Weighted clusters for the spin-1 Heisenberg model on a partly triangle-decorated hexagonal close-packed lattice, J = (0.4, 0.5, 1)

Spins 1 sit on the infinite hexagonal close-packed lattice with an extra site joined to both ends of each bond of one kind. Its 3D cell has eight sites (A1, A2, B1 to B6), and A1(1,0,0) is A1 shifted by (1,0,0) cells. Each cell's 24 bonds form three symmetry classes:
class 1, J₁ = 0.4: A1–A1(1,0,0), A1–A1(0,1,0), A1–A1(1,1,0), A2–A2(1,0,0), A2–A2(0,1,0), A2–A2(1,1,0) (original bonds, making sheets)
class 2, J₂ = 0.5: A1–B1, A1–B1(−1,0,0), A1–B2, A1–B2(1,1,0), A1–B5, A1–B5(0,−1,0), A2–B3, A2–B3(−1,−1,0), A2–B4, A2–B4(−1,0,0), A2–B6, A2–B6(0,−1,0) (making sheets)
class 3, J₃ = 1: A1–A2, A1–A2(−1,0,0), A1–A2(0,1,0), A1–A2(0,0,1), A1–A2(−1,0,1), A1–A2(0,1,1) (original bonds, making a connected net)
H = Σ J Sᵢ·Sⱼ counts each bond once, with ħ = 1. Bound the ground-state energy per site, e.

Bounds are rounded outwards (lower ones down, upper ones up). Unless stated otherwise, gaps and percentages come from the printed numbers.

Let c₁, c₂, c₃ be the means of ⟨S·S⟩ over each class. Then e = 0.3 c₁ + 0.75 c₂ + 0.75 c₃. Adding angular momenta shows 6c₂ ≥ −7 on a six-arm star (A1, B1, B2, B5, B1(−1,0,0), B5(0,−1,0), B2(1,1,0)), 6c₂ + 6c₃ ≥ −13 on a twelve-arm star and 3c₁ + 3c₃ ≥ −4 on a tetrahedron (A1, A2, A2(−1,0,0), A2(0,1,0)). Multiplying by 0.05, 0.075 and 0.1 and summing gives e ≥ −1.7250.

Any state bounds e from above. These repeat a unit along the given cell vectors, perhaps with commuting or disjoint gates on top, so that interval arithmetic can evaluate them on the infinite lattice.
optimized unit | repeated by | e ≤
eight unentangled spins | (1,0,0) (0,1,0) (0,0,1) | −1.2 + 10⁻⁶
eight spins with 24 commuting gates exp(−iθSᶻSᶻ), one a bond, in local axes | (1,0,0) (0,1,0) (0,0,1) | −1.3001
one 10-site and six 1-site clusters | (1,2,0) (1,1,−1) (1,0,0) | −1.2354
one 10-site and six 1-site clusters joined by two 3-site gates | (1,2,0) (1,1,−1) (1,0,0) | −1.2489

For Anderson's cluster bound, spread one cell's total couplings, 2.4 for c₁, 6 for c₂ and 6 for c₃, over the matching terms in a cluster, to make an operator W. Averaged over its symmetry copies, ⟨W⟩ = 8e in the ground state, so e ≥ λ/8 for its lowest eigenvalue λ. The weights can be tuned, and other terms added with weights that cancel over equivalent places, since neither changes that average. These are five of 25 clusters tried with tuned weights, each the best trade-off of bound and simplicity in its size range, except IV, picked as a weaker contrast:
I, B1 with its two neighbours and two further sites: B1, A1, A1(1,0,0), A2, A2(0,0,1)
II, a triangle with three of its 39 neighbours: A1, A2, A2(0,1,0), A2(−1,0,0), B3(−1,0,0), B4(−1,0,0)
III, a tetrahedron with four of its 46 neighbours: A1, A2, A2(−1,0,0), A2(0,1,0), A1(0,0,−1), B4(−1,0,0), B3(−1,0,0), A1(−1,−1,0)
IV, a class-1 triangle with five of its 38 neighbours: A1, A1(1,0,0), A1(0,−1,0), A2, A2(0,0,1), B1, B2(1,0,0), B5(0,−1,0)
V, a tetrahedron with five of its 46 neighbours: A1, A2, A2(−1,0,0), A2(0,1,0), A1(0,0,−1), B4(−1,0,0), B3(−1,0,0), A1(−1,−1,0), A1(0,−1,0)

The table has certified lower bounds on e, with the number of free weights in brackets. The gap is from a row's best bound to the best trial state's energy, relative to that energy's magnitude, 1.3001.
cluster | sites | bonds by class | equal weights | tuned weights | added pair terms | added four-site terms | gap | seconds
I | 5 | 1+2+4 | −1.7243 | none free | none free | none free | 33% | 0.1
II | 6 | 3+4+3 | −1.7968 | −1.7020 (3) | −1.7020 (6) | −1.7017 (12) | 31% | 0.6
III | 8 | 4+4+7 | −1.6402 | −1.5223 (12) | −1.5203 (32) | −1.5199 (110) | 17% | 20
IV | 8 | 3+6+6 | −1.5776 | none free | none free | none free | 21% | 0.2
V | 9 | 6+4+8 | −1.7041 | −1.5223 (15) | −1.5194 (46) | not run | 17% | 23
On V, tuned weights close 45% of the gap from −1.7041 and added pair terms 0.72%.

Number the sites of III from 1 to 8. Each row's terms share its weight evenly.
for | terms | equal weight | mean in a ground state of that W | tuned weight
c₁ | 1–8 | 0.6 | −0.928 | 0.89
c₁ | 2–3 | 0.6 | 0.863 | 0.74
c₁ | 2–4 | 0.6 | 0.719 | 0.03
c₁ | 3–4 | 0.6 | 0.863 | 0.74
c₂ | 2–6 | 1.5 | −1.527 | 0.48
c₂ | 3–6 | 1.5 | −1.239 | 2.52
c₂ | 3–7 | 1.5 | −1.239 | 2.52
c₂ | 4–7 | 1.5 | −1.527 | 0.48
c₃ | 1–2 | 6/7 | −1.083 | 0.01
c₃ | 1–3 | 6/7 | −0.869 | 1.88
c₃ | 1–4 | 6/7 | −1.083 | 0.01
c₃ | 2–5 | 6/7 | −1.200 | 0.21
c₃ | 3–5 | 6/7 | −1.113 | 1.8
c₃ | 3–8 | 6/7 | −0.138 | 1.88
c₃ | 4–5 | 6/7 | −1.200 | 0.21
Equal weights let c₃ be −1.200 on 4–5 but −0.138 on the equivalent 3–8. Tuning gives these two terms the weights 0.21 and 1.9, and both means become −1.112 in a mixture of the tuned W's lowest states. For total Sᶻ = 0, 1, 2, 3, 4, W's lowest levels are −12.1808, −12.1808, −12.1795, −12.1789, −12.1566, and no other sector goes below the least of them. With these rounded weights, interval Cholesky factorization proves W ≥ −12.1808, so e ≥ −1.5226. The table's −1.5223 comes from a separate certificate, with the weights tuned to seven decimals.

That optimum still tells apart operators that the lattice makes equivalent. Added terms equalize the sets (a) and (b) in turn, each the best of up to four tried, using six of the 20 further free weights.
set | added terms | mean just before its turn | weight
(a) | S·S on 1–6 | 0.960 | −0.615
(a) | S·S on 1–7 | 0.960 | −0.615
(a) | S·S on 5–6 | 0.978 | 0.615
(a) | S·S on 5–7 | 0.978 | 0.615
(b) | (S·S)² on 1–8 | 1.000 | −0.331
(b) | (S·S)² on 2–3 | 1.007 | −0.018
(b) | (S·S)² on 2–4 | 1.018 | 0.368
(b) | (S·S)² on 3–4 | 1.007 | −0.019
The 15 earlier weights are now 1.068, 0.648, 0.037, 0.647, 0.465, 2.536, 2.534, 0.465, −0.058, 1.791, −0.058, 0.197, 1.932, 1.999, 0.197. With this rounding, W ≥ −12.1631, so e ≥ −1.5204, a gain of 0.0022. With unrounded weights, the two steps bring 79% and 21% of the gain. The table's −1.5203 comes from a separate certificate, with all 32 free weights tuned to seven decimals.

The best lower bound is the table's entry for V with added pair terms, whose certificate isn't printed. So −1.5194 ≤ e ≤ −1.3001, which is 0.1001 to 0.3194 below the unentangled state's −1.2.
uncertified mean | optimum of cluster V | best trial state | difference × coefficient in e
c₁ | 0.8267 | 0.9231 | 0.0289
c₂ | −1.2401 | −1.0694 | 0.1280
c₃ | −1.1164 | −1.0334 | 0.0623
The last column adds up to 0.2192, which differs from cluster V's gap of 0.2193 owing to rounding.

Retuning cluster III, without added terms, at other values of J₂ gives these bounds, beside its uncertified means:
J₂ | e ≥ | c₁ | c₂ | c₃
−0.1 | −0.8148 | 0.78 | 0.81 | −1.24
0.1 | −0.8327 | 0.63 | −0.98 | −1.17
0.3 | −1.1609 | 0.74 | −1.16 | −1.15
0.7 | −1.9043 | 0.89 | −1.30 | −1.07
0.9 | −2.3000 | 0.93 | −1.34 | −1.03
1.3 | −3.1135 | 0.93 | −1.37 | −0.96
Used as a trial state at another J₂, the original ground state has energy e + (1.5 c₂)(J₂ − 0.5), which can't be below that row's bound. Since e ≤ −1.3001, J₂ = 1.3 gives c₂ ≥ (−3.1135 + 1.3001)/1.2 ≥ −1.512 and J₂ = 0.1 gives c₂ ≤ (−0.8327 + 1.3001)/(−0.6) ≤ −0.779.